Extending a lower bound as orbitals are added: 8 electrons in 6 orbitals of methyl hydroperoxide with its O2–O3 bond stretched to 2.90 Å

Methyl hydroperoxide (CH₄O₂, SMILES COO, with its heavy atoms numbered from the left), with its O2–O3 bond stretched from 1.43 to 2.90 Å. Bond lengths in Å: O3–H7 0.97. We keep 8 electrons in 6 localized RHF/def2-SVP orbitals, and freeze the other 18. Filled in the mean field: 1 = σ(O3–H7), 2 = sp(O3), 3 = p(O3), 4 = σ(O2–O3). Empty: 5 = σ*(O2–O3), 6 = σ*(O3–H7).

Let a_p and b_p remove an up and a down electron from orbital p, and E_pq = a_p†a_q + b_p†b_q. Then H = Σ h_pq E_pq + ½ Σ (pq|rs) (E_pq E_rs − δ_qr E_ps) is defined by these rounded integrals, with h_pq = h_qp and (pq|rs) = (qp|rs) = (rs|pq). Any others are set to zero. That can drop small repulsion integrals, apart from their mean field, which we add to h. With that and the rounding, this H is only a model of the active space. Energies are in millihartree.
h11 = −5036, h22 = −5114, h33 = −4782, h44 = −3369, h55 = −3111, h66 = −3478, h12 = −377, h14 = −13, h15 = 8, h16 = −884, h24 = −27, h25 = 13, h26 = 22, h45 = 1384, h56 = 9
(11|11) = 868, (11|22) = 566, (11|33) = 664, (11|44) = 425, (11|55) = 389, (11|66) = 707, (22|22) = 875, (22|33) = 734, (22|44) = 465, (22|55) = 432, (22|66) = 506, (33|33) = 784, (33|44) = 450, (33|55) = 416, (33|66) = 556, (44|44) = 454, (44|55) = 466, (44|66) = 367, (55|55) = 501, (55|66) = 337, (66|66) = 660
(12|12) = 19, (13|13) = 63, (14|14) = 31, (15|15) = 26, (16|16) = 175, (23|23) = 118, (24|24) = 59, (25|25) = 54, (26|26) = 39, (34|34) = 20, (35|35) = 18, (36|36) = 26, (45|45) = 263, (46|46) = 13, (56|56) = 12
(11|12) = 35, (11|14) = −2, (11|16) = 103, (11|24) = −4, (11|25) = 5, (11|26) = 57, (11|45) = −227, (11|46) = 4, (22|12) = −5, (22|14) = −4, (22|15) = 4, (22|16) = 163, (22|24) = −5, (22|25) = 3, (22|26) = −69, (22|45) = −258, (22|46) = −5, (22|56) = 6, (33|12) = 37, (33|16) = 171, (33|45) = −246, (44|12) = 18, (44|14) = 8, (44|15) = −6, (44|16) = 88, (44|24) = 11, (44|25) = −13, (44|26) = −3, (44|45) = −25, (55|12) = 17, (55|14) = 6, (55|15) = −5, (55|16) = 84, (55|24) = 8, (55|25) = −12, (55|26) = −4, (55|45) = 34, (55|56) = 3, (66|12) = 11, (66|14) = −3, (66|16) = 24, (66|24) = −3, (66|25) = 3, (66|26) = 47, (66|45) = −181, (66|46) = 4
(12|16) = 28, (12|24) = −3, (12|25) = 3, (12|26) = 17, (12|45) = −17, (13|23) = 51, (13|34) = 2, (13|35) = −2, (13|36) = 32, (14|15) = −28, (14|16) = 3, (14|24) = 25, (14|25) = −24, (14|45) = 2, (14|46) = 15, (14|56) = −15, (15|24) = −23, (15|25) = 22, (15|45) = −2, (15|46) = −14, (15|56) = 15, (16|26) = −18, (16|45) = −76, (16|46) = −2, (23|34) = 3, (23|35) = −3, (23|36) = 23, (24|25) = −56, (24|26) = −3, (24|45) = 2, (24|46) = 10, (24|56) = −11, (25|26) = 4, (25|45) = −6, (25|46) = −10, (25|56) = 10, (34|35) = −18, (45|56) = 2, (46|56) = −12

We have numbered the empty orbitals roughly in order of falling occupation, from a preliminary diagonalization of the whole active space. We begin with orbitals 1 to 5, dropping every term of H that has another, and then bring back orbital 6. H, E₀, the operators and the sums over orbitals always refer to the orbitals kept so far.

E₀ is the lowest energy of this finite-basis H for 8 electrons with total spin 0. ⟨H⟩ is linear in the moments γ_pq = ⟨E_pq⟩ and Γ(pq|rs) = ⟨E_pq E_rs⟩ − δ_qr γ_ps, the spin-free one- and two-electron reduced density matrices (RDMs). As H is real, we can take the state to be real, with γ_pq = γ_qp and Γ(pq|rs) = Γ(rs|pq) = Γ(qp|sr). Minimizing ⟨H⟩ over all values of the moments that meet a chosen set of necessary conditions is a semidefinite program, and gives a lower bound (the variational 2-RDM method, or bootstrap).

Our operators are the excitations E_pq, the triplet excitations M_pq = √6 b_p†a_q, the singlet pairs S_pq = b_q a_p + b_p a_q, the triplet pairs T_pq = √6 a_q a_p, the hole pairs S† and T†, and c_p = √2 a_p and c†. The square roots only clear fractions. Averaging a state over all directions of its spin leaves γ and Γ unchanged, so we always do so, for trial states too. Then γ and Γ determine the averages of our operators' products. Normal ordering gives
⟨E_pq†E_rs⟩ = δ_pr γ_qs + Γ(qp|rs)
⟨S_pq†S_rs⟩ = Γ(pr|qs) + Γ(ps|qr)
⟨T_pq†T_rs⟩ = Γ(pr|qs) − Γ(ps|qr)
For holes, add 2δ_pq w_rs + 2δ_rs w_pq − δ_ps w_rq − δ_rq w_ps to each Γ(pq|rs), where w = δ − γ.

The N-representability conditions that we impose are:
- Sum rules, two for the number of electrons and one for the total spin: Σ γ_pp = 8, Σ_r Γ(pq|rr) = 7γ_pq and Σ_r Γ(pr|rq) = −2γ_pq.
- Box bounds: 0 ≤ γ_pp ≤ 2, 0 ≤ Γ(pp|qq) ≤ 4, and any other γ is within ±1 and Γ within ±2.
- ⟨A†A⟩ ≥ 0 for each single operator A above.
- The square O†O has ⟨O†O⟩ ≥ 0 for every real combination O of the operators in a chosen basis, so that their moment matrix ⟨A†B⟩ is positive semidefinite. It has a block for each type of operator, and the constant 1 counts as type E. Complete blocks give the P (S, T), Q (S†, T†) and G (E, M) conditions. With only two holes, as at the start, Q alone would already be exact.

This H is small enough to diagonalize, so we do that first. To make a trial state, we take the main kets of the exact lowest state, and optimize and round their amplitudes. This trial state, which we don't normalize, gives an upper bound. In its kets, pq creates the singlet pair a_p†b_q† + a_q†b_p†, and pp creates a_p†b_p†.
ψ = 50|11 22 33 44⟩ − 37|11 22 33 55⟩ + 4|11 22 33 45⟩ − 2|11 24 33 55⟩ − |11 25 33 44⟩
Its energy is U ≈ −21220.232, and its correlation energy, counted from its first ket, is 195. The orbitals hold 2.00, 2.00, 2.00, 1.29 and 0.71 electrons. By the gap we mean U minus the lower bound, and by a gain or loss a rise or fall of the lower bound. We also solve with complete blocks beforehand, and use that bound and E₀ to judge our progress and decide when to stop.

We start with these operators in the basis:
Complete blocks: E, M, T†
The bound is then −21247.66.

At each step we look for single operators or small groups that would rule out the current minimizer, and shortlist them, mainly by cheap estimates that use ψ. We try each candidate by solving again, and keep the one that raises the bound most per operator. Those that we show or work through are picked afterwards: the winner, and a sample that favours large gains and violations. Choices are made before rounding, and ties or very near ties are broken arbitrarily. Gains, losses and computed bounds follow from the rounded gaps, so a very small gain or loss shows as zero. Moments, matrix entries, weights and other diagnostics are each rounded from unrounded values, so they can disagree in the last digits, or show as zero when small. Numbers are computed in floating point unless they are called proved. Proved bounds are rounded outwards, and the windows between them come from the printed numbers, as do percentages. By the minimizer we mean the optimal moments, taken near their analytic centre if they aren't unique.

The dual solution is a certificate: it writes ⟨H⟩ as the bound plus nonnegative terms, such as weighted squares. A term's slack is its value in ψ, so the slacks add up to the gap and show where the bound, or ψ, falls short. In a tight certificate, an operator's square can therefore have a large weight only if the operator nearly annihilates ψ. A certificate's split into squares isn't unique, so squares that we quote in different places can come from different splits.

Step 1. The gap is 27.43. We try 22 candidates, and show 9.
Slack in each block or other part of the certificate, leaving out any that rounds to zero: E 10.7, M 16.7.
Terms with most slack, taking at most one from each block: the square of M35 + 0.75 M43 − 0.59 M34 − 0.39 M53 + … with weight 6.8 has 12; the square of E25 − 0.94 E24 + 0.71 E15 − 0.65 E14 + … with weight 98 has 9.
(a) The minimizer has Γ(33|33) = 1.35 (2.00 in ψ) and Γ(34|34) = −0.25 (0.00 in ψ; coefficient 20 in ⟨H⟩). For A = S33†, B = S44† and C = S55†,
⟨A†A⟩ = 4 − 4γ33 + 2Γ(33|33) = 0
⟨A†B⟩ = 2Γ(34|34) = −0.51, ⟨B†B⟩ = 4 − 4γ44 + 2Γ(44|44) = 0.88
⟨A†C⟩ = 2Γ(35|35) = −0.40, ⟨B†C⟩ = 2Γ(45|45) = −1.24, ⟨C†C⟩ = 4 − 4γ55 + 2Γ(55|55) = 1.59
So O = A + 0.8B + 0.6C has ⟨O†O⟩ = −1.4, against less than 0.01 in ψ.
Adding S33†, S44† and S55† gains 12.64.
(b) The minimizer has Γ(33|33) = 1.35 (2.00 in ψ) and Γ(34|34) = −0.25 (0.00 in ψ; coefficient 20 in ⟨H⟩). For A = S33† and B = S44†,
⟨A†A⟩ = 4 − 4γ33 + 2Γ(33|33) = 0
⟨A†B⟩ = 2Γ(34|34) = −0.51, ⟨B†B⟩ = 4 − 4γ44 + 2Γ(44|44) = 0.88
So O = A + 0.5B has ⟨O†O⟩ = −0.29, against 0.35 in ψ.
Adding S33† and S44† gains 3.94.
Gains from other candidates: S11† and S33† → 1.89; S11† and S45† → 0.63; S22† and S44† → 0.79; S22† and S45† → 2.43; S33†, S44† and S45† → 12.73; S33† and S45† → 11.30; S33† and S55† → 1.34.
We keep S33† and S45†.

In tables, O combines the new operators, and perhaps some already in the basis, so that its square has a negative average at the minimizer.

Steps 2 to 5, showing only what we keep:
step | gap | add | O | ⟨O†O⟩ | in ψ | gain
2 | 16.13 | S22† | S22† + 0.7 S33† − 0.7 S45† | −0.39 | 0.008 | 7.07
3 | 9.06 | S44†, S55† | S33† + 0.9 S44† + 0.7 S55† | −0.63 | 0.003 | 5.77
4 | 3.29 | S12† | S12† + 0.8 S44† + 0.6 S55† | −0.13 | <0.001 | 1.41
5 | 1.881 | S11† | S11† + 0.8 S44† + 0.6 S55† | −0.17 | <0.001 | 1.543

With 7 operators added, the gap is 0.338. We stop here, and accept this gap against the 0.338 that complete blocks would leave. We try removing each operator in turn, and drop 30 that add little. We keep these, with a gap of 0.352:
Block E: E11, E14, E15, E24, E25, E42, E44, E45, E55
Block M: all but M31, M32 and M33
Block S†: S11†, S12†, S22†, S33†, S44†, S45†, S55†

The sum-of-squares certificate for the conditions that we chose, rounded to rational numbers and verified in exact arithmetic, proves E₀ ≥ −21220.584.

With the trial state, we have proved −21220.584 ≤ E₀ ≤ −21220.231, a window of 0.353, or 0.18% of ψ's correlation energy. Our earlier diagonalization gave E₀ ≈ −21220.570, so the lower bound is off by 0.014 and the upper by 0.339.

Now bring back orbital 6, σ*(O3–H7). That can lower E₀, so the last lower bound need not hold.

As before, we first diagonalize H, solve with complete blocks, and make a trial state:
ψ = 50|11 22 33 44⟩ − 36|11 22 33 55⟩ + 4|11 22 33 45⟩ − 4|22 33 44 66⟩ + 3|22 33 55 66⟩ − |11 24 33 55⟩ − |12 33 44 66⟩ + |12 33 55 66⟩ − |14 22 33 56⟩
Its energy is U ≈ −21237.886, and its correlation energy, counted from its first ket, is 213. The orbitals hold 1.98, 2.00, 2.00, 1.31, 0.69 and 0.02 electrons.

With the basis that we have, the bound is −26298.

No operator in the basis acts on the new orbital yet. So for as long as box bounds account for over 30% of the gap, we try whole classes of operators that do, and keep the class that gains most per operator if it closes at least a fifth of the gap. The gap is 5060.
Slack by part: box bounds 5020, single operators 5, E 2, M 31, S† 2.
Terms with most slack: 243(2 − Γ(16|66)) has 486; 175(2 + Γ(16|16)) has 322; 159(2 − Γ(22|26)) has 318.
The off-diagonal moments that lower the minimizer's energy most, relative to ψ, are γ16 = 0.57 (0.00 in ψ; coefficient −1768 in ⟨H⟩), γ45 = −0.26 (0.03 in ψ; coefficient 2768 in ⟨H⟩) and Γ(16|33) = −2 (0.00 in ψ; coefficient 342 in ⟨H⟩).
add | gain
E16, E26, E36, E46, E56 | 1804
E16, E26, E36, E46, E56, E61, E62, E63, E64, E65, E66 | 3471
E61, E62, E63, E64, E65 | 1171
M16, M26, M36, M46, M56 | 2694
M16, M26, M36, M46, M56, M61, M62, M63, M64, M65, M66 | 4669
M61, M62, M63, M64, M65 | 2460
S16, S26, S36, S46, S56, S66 | 932
S16†, S26†, S36†, S46†, S56†, S66† | 2804
T16, T26, T36, T46, T56 | 180
T16†, T26†, T36†, T46†, T56† | 118
We keep M16, M26, M36, M46 and M56.

The gap is 2366.
Terms with most slack: 296(2 − Γ(16|66)) has 592; 175(2 + Γ(16|16)) has 322.
Off the diagonal, the energy is lowered most by γ16 = 1 (0.00 in ψ; coefficient −1768 in ⟨H⟩), Γ(16|33) = −2 (0.00 in ψ; coefficient 342 in ⟨H⟩) and Γ(33|45) = 1.12 (0.06 in ψ; coefficient −492 in ⟨H⟩).
add | gain
E16, E26, E36, E46, E56 | 739
E16, E26, E36, E46, E56, E61, E62, E63, E64, E65, E66 | 2108
E61, E62, E63, E64, E65 | 491
M61, M62, M63, M64, M65 | 1514
M61, M62, M63, M64, M65, M66 | 1975
S16, S26, S36, S46, S56, S66 | 790
S16†, S26†, S36†, S46†, S56†, S66† | 1238
T16, T26, T36, T46, T56 | 158
T16†, T26†, T36†, T46†, T56† | 271
We keep M61, M62, M63, M64, M65 and M66.

Step 1. The gap is 391. We try 31 candidates, and show 7.
add | O | ⟨O†O⟩ | in ψ | gain
E16, E54 | E16 − 0.9 E54 − 0.8 E45 − 0.7 E55 | −2.6 | 0.68 | 215
E62 | E11 − 0.7 E55 − 0.5 E44 + 0.3 E62 | −0.077 | 1.0 | 2
M31 | M31 − M36 | −4.3 | 0 | 123
M32 | M36 + 0.9 M32 | −2.0 | 0 | 46
S16†, S66† | S11† − S16† + 0.8 S66† | −3.3 | 2.1 | 102
S26† | S26† + 0.8 S11† | −0.25 | 0.017 | 10
T13†, T36† | T36† − 0.9 T13† | −2.9 | 0 | 60
We keep M31, which moves an electron from σ(O3–H7) to p(O3) and flips its spin. Since M31 puts an electron into the nearly full p(O3), it nearly annihilates ψ, and its square averages to about 0 there. The new certificate has M31 in the square of M36 − 0.65 M31 − 0.1 M13 − 0.07 M63 + …, with weight 70, and its cross terms with M31 supply 180 of the coefficient 342 of Γ(16|33) in ⟨H⟩.

Step 2. The gap is 268.3. We try 31 candidates, and show 10.
(a) The minimizer has Γ(16|45) = 0.85 (0.03 in ψ; coefficient −152 in ⟨H⟩), Γ(16|54) = 0.68 (−0.02 in ψ; coefficient −152 in ⟨H⟩), Γ(45|54) = −0.35 (0.01 in ψ; coefficient 263 in ⟨H⟩), γ44 = 1.29, γ55 = 1.01, γ66 = 0.65, Γ(16|61) = −0.33 and Γ(45|45) = −0.35. For O = E16 − 0.7 E45 − 0.7 E54,
⟨O†O⟩ = [γ66 + Γ(16|61)] + 0.49[γ55 + Γ(45|54)] + 0.49[γ44 + Γ(45|54)] − 1.4Γ(16|54) − 1.4Γ(16|45) + 0.98Γ(45|45) = 0.32 + 0.32 + 0.46 − 0.95 − 1.19 − 0.34 = −1.38, against 0.07 in ψ.
Adding E16 and E54 gains 152.8, and separately they gain 38.4 and 19.3.
(b) For O = E16 − 0.8 E45,
⟨O†O⟩ = [γ66 + Γ(16|61)] + 0.64[γ55 + Γ(45|54)] − 1.6Γ(16|54) = 0.32 + 0.42 − 1.09 = −0.35, against 0.49 in ψ.
Adding E16 gains 38.4.
(c) The minimizer has Γ(15|46) = −0.98 (0.03 in ψ; coefficient −28 in ⟨H⟩), Γ(15|51) = −0.63 and Γ(46|64) = −0.28. For O = E15 + 0.7 E64,
⟨O†O⟩ = [γ55 + Γ(15|51)] + 0.49[γ44 + Γ(46|64)] + 1.4Γ(15|46) = 0.38 + 0.49 − 1.37 = −0.50, against 0.68 in ψ.
Adding E64 gains 12.8.
Gains from other candidates: E16, E33 and E54 → 190.2; E54 and E61 → 100.8; S44, S45 and S55 → 55.6; S16† → 13.0; S26† → 6.4; S66† → 28.5; T34† and T35† → 26.3.
We keep E16 and E54. To see why E45 and E54 go together, note that E45|11 22 33 55⟩ = E54|11 22 33 44⟩. These kets have amplitudes −36 and 50 in ψ, so they cancel in E45 + 0.72 E54. Its square averages to 0.027 in ψ, against 0.69 for E45 alone. The new certificate has E54 in the square of E45 + 0.86 E54 − 0.71 E16 + 0.54 E55 + …, with weight 105, and its cross terms with E54 supply −129 of the coefficient −152 of Γ(16|45) in ⟨H⟩.

Step 3. The gap is 115.5. We try 30 candidates, and show 12.
Terms with most slack: the square of M16 + 0.45 M66 + 0.36 M26 + 0.33 M11 + … with weight 95 has 37; the square of E45 + 0.86 E54 − 0.67 E16 + 0.42 E55 + … with weight 87 has 30.
(a) The minimizer has γ45 = −0.30 (0.03 in ψ; coefficient 2768 in ⟨H⟩) and γ55 = 1.03 (0.69 in ψ). For A = T34† and B = T35†,
⟨A†A⟩ = 6 − 3γ33 − 3γ44 + Γ(33|44) − Γ(34|43) = 0
⟨A†B⟩ = −3γ45 + Γ(33|45) − Γ(34|53) = 1.06, ⟨B†B⟩ = 6 − 3γ33 − 3γ55 + Γ(33|55) − Γ(35|53) = 0.07
So O = A − B has ⟨O†O⟩ = −2.1, against 0 in ψ.
Adding T34† and T35† gains 16.7.
(b) The minimizer has Γ(11|45) = −0.722 (0.06 in ψ; coefficient −454 in ⟨H⟩), γ11 = 1.697, γ44 = 1.39, γ45 = −0.302, γ55 = 1.03, Γ(11|11) = 1.40, Γ(45|45) = −0.354 and Γ(45|54) = −0.391. For O = E11 + 0.9 E45 + 0.6 E54 − 1.2,
⟨O†O⟩ = [γ11 + Γ(11|11)] + 0.81[γ55 + Γ(45|54)] + 0.36[γ44 + Γ(45|54)] + 1.44 + 3Γ(11|45) − 2.4γ11 + 1.08Γ(45|45) − 3.6γ45 = 5.414 (diagonal) − 5.534 (cross terms) = −0.120, against 0.74 in ψ.
Adding the constant gains 63.8.
(c) The minimizer has Γ(16|16) = −0.59 (−0.16 in ψ; coefficient 175 in ⟨H⟩), γ66 = 0.33 and Γ(66|66) = 0.08. For O = S11† + 0.4 S66†,
⟨O†O⟩ = [4 − 4γ11 + 2Γ(11|11)] + 0.16[4 − 4γ66 + 2Γ(66|66)] + 1.6Γ(16|16) = 0.01 + 0.45 − 0.94 = −0.48, against 0.41 in ψ.
Adding S66† gains 41.0.
Gains from other candidates: E21 → 8.3; E33 → 37.4; E46 → 1.4; E66 → 32.2; S11, S16 and S66 → 25.8; S16 and S66 → 16.4; S14† → 1.3; S15† → 1.0; S26† → 8.8.
We keep the constant.

Step 4. The gap is 51.7. We try 30 candidates, and show 7.
Slack by part: E 2, M 48, S† 2.
(a) The minimizer has Γ(11|11) = 1.69 (1.98 in ψ), Γ(16|16) = −0.46 (−0.16 in ψ; coefficient 175 in ⟨H⟩), γ11 = 1.839, γ66 = 0.16 and Γ(66|66) = 0.06. For O = S11† + 0.3 S66†,
⟨O†O⟩ = [4 − 4γ11 + 2Γ(11|11)] + 0.09[4 − 4γ66 + 2Γ(66|66)] + 1.2Γ(16|16) = 0.02 + 0.31 − 0.55 = −0.22, against 0.19 in ψ.
Adding S66† gains 18.0.
(b) The minimizer has Γ(45|66) = −0.21 (0.00 in ψ; coefficient −362 in ⟨H⟩) and Γ(45|54) = −0.24 (0.01 in ψ; coefficient 263 in ⟨H⟩). For A = E66, B = E45, C = E16 and D = E54,
⟨A†A⟩ = γ66 + Γ(66|66) = 0.22
⟨A†B⟩ = Γ(45|66) = −0.21, ⟨B†B⟩ = γ55 + Γ(45|54) = 0.64
⟨A†C⟩ = Γ(16|66) = 0.07, ⟨B†C⟩ = Γ(16|54) = 0.01, ⟨C†C⟩ = γ66 + Γ(16|61) = 0.16
⟨A†D⟩ = Γ(45|66) = −0.21, ⟨B†D⟩ = Γ(45|45) = −0.61, ⟨C†D⟩ = Γ(16|45) = 0.22, ⟨D†D⟩ = γ44 + Γ(45|54) = 1.14
So O = A + 0.8B − 0.7C + 0.7D has ⟨O†O⟩ = −0.37, against 0.074 in ψ.
Adding E66 gains 19.6.
Gains from other candidates: E26 → 8.3; E26, E33 and E66 → 26.2; E33 → 11.3; E33 and E66 → 20.2; T34† and T35† → 4.7.
We keep E66, which counts the electrons in σ*(O3–H7). The sum E11 + E66 counts the electrons in σ(O3–H7) and σ*(O3–H7) together, and that number fluctuates much less than its parts: its variance is 0.0010 in ψ, against 0.031 for E66 alone. The new certificate has E66 in the square of E11 + 0.96 E66 − 0.61 E16 − 2.33 + …, with weight 134.

Steps 5 to 12, showing only what we keep:
step | gap | add | O | ⟨O†O⟩ | in ψ | gain
5 | 32.1 | E26 | E26 + 0.6 E45 + 0.5 E54 | −0.34 | 0.018 | 6.3
6 | 25.76 | E61 | E16 − 0.1 E54 + 0.1 E61 | −0.025 | 0.011 | 5.71
7 | 20.05 | S66† | S11† + 0.7 S33† + 0.2 S66† | −0.076 | 0.057 | 4.63
8 | 15.42 | E65 | E14 + 0.9 E24 − 0.3 E65 | −0.035 | 0.046 | 1.05
9 | 14.37 | E62 | E16 − 0.7 E26 + 0.14 E61 − 0.1 E54 − 0.06 E62 | −0.0057 | 0.016 | 0.95
10 | 13.42 | E46, E56 | E46 − 0.8 E56 | −0.051 | 0.014 | 1.50
11 | 11.92 | E21 | E21 + E45 + 0.86 E55 + 0.7 E54 + 0.68 E44 − 1.5 | −0.020 | 0.0068 | 0.76
12 | 11.16 | E41 | E56 − 0.6 E46 + 0.5 E25 − 0.2 E41 | −0.015 | 0.024 | 0.52

With 25 operators added, the gap is 10.64. We stop here to keep the program small. We try removing each operator in turn, and drop M31, M43 and M53, which add little. The gap is then 10.79.

The sum-of-squares certificate for the conditions that we chose, rounded to rational numbers and verified in exact arithmetic, proves E₀ ≥ −21248.68. These are some of its main squares:
weight | operator | slack
261 | E16 − 0.29 E26 − 0.27 E55 + 0.84 + … | 1.1
207 | E11 + 0.87 E66 + 0.26 E21 − 1.92 + … | 0.3
173 | M16 + 0.32 M26 + 0.31 M66 + 0.13 M11 + … | 1.3
137 | E55 + 0.98 E45 + 0.83 E44 − 1.83 + … | 0.3
81 | S22† + 0.81 S12† + 0.5 S11† + 0.36 S33† + … | 1.7
Since E16 puts an electron into the nearly full σ(O3–H7), it nearly annihilates ψ, and its square averages to only 0.014 there.

With the trial state, we have proved −21248.68 ≤ E₀ ≤ −21237.88, a window of 10.80, or 5.1% of ψ's correlation energy. Our earlier diagonalization gave E₀ ≈ −21240.92, so the lower bound is off by 7.76 and the upper by 3.04.

Here is a summary, with the gaps that complete blocks would leave, alone and with the T1 and T2 conditions (⟨O†O + OO†⟩ ≥ 0 for every cubic O):
orbitals | operators kept | gap | with P, Q and G | with T1 and T2 too
5 | 38 | 0.352 | 0.338 | 0.338
6 | 60 | 10.79 | 5.60 | 3.05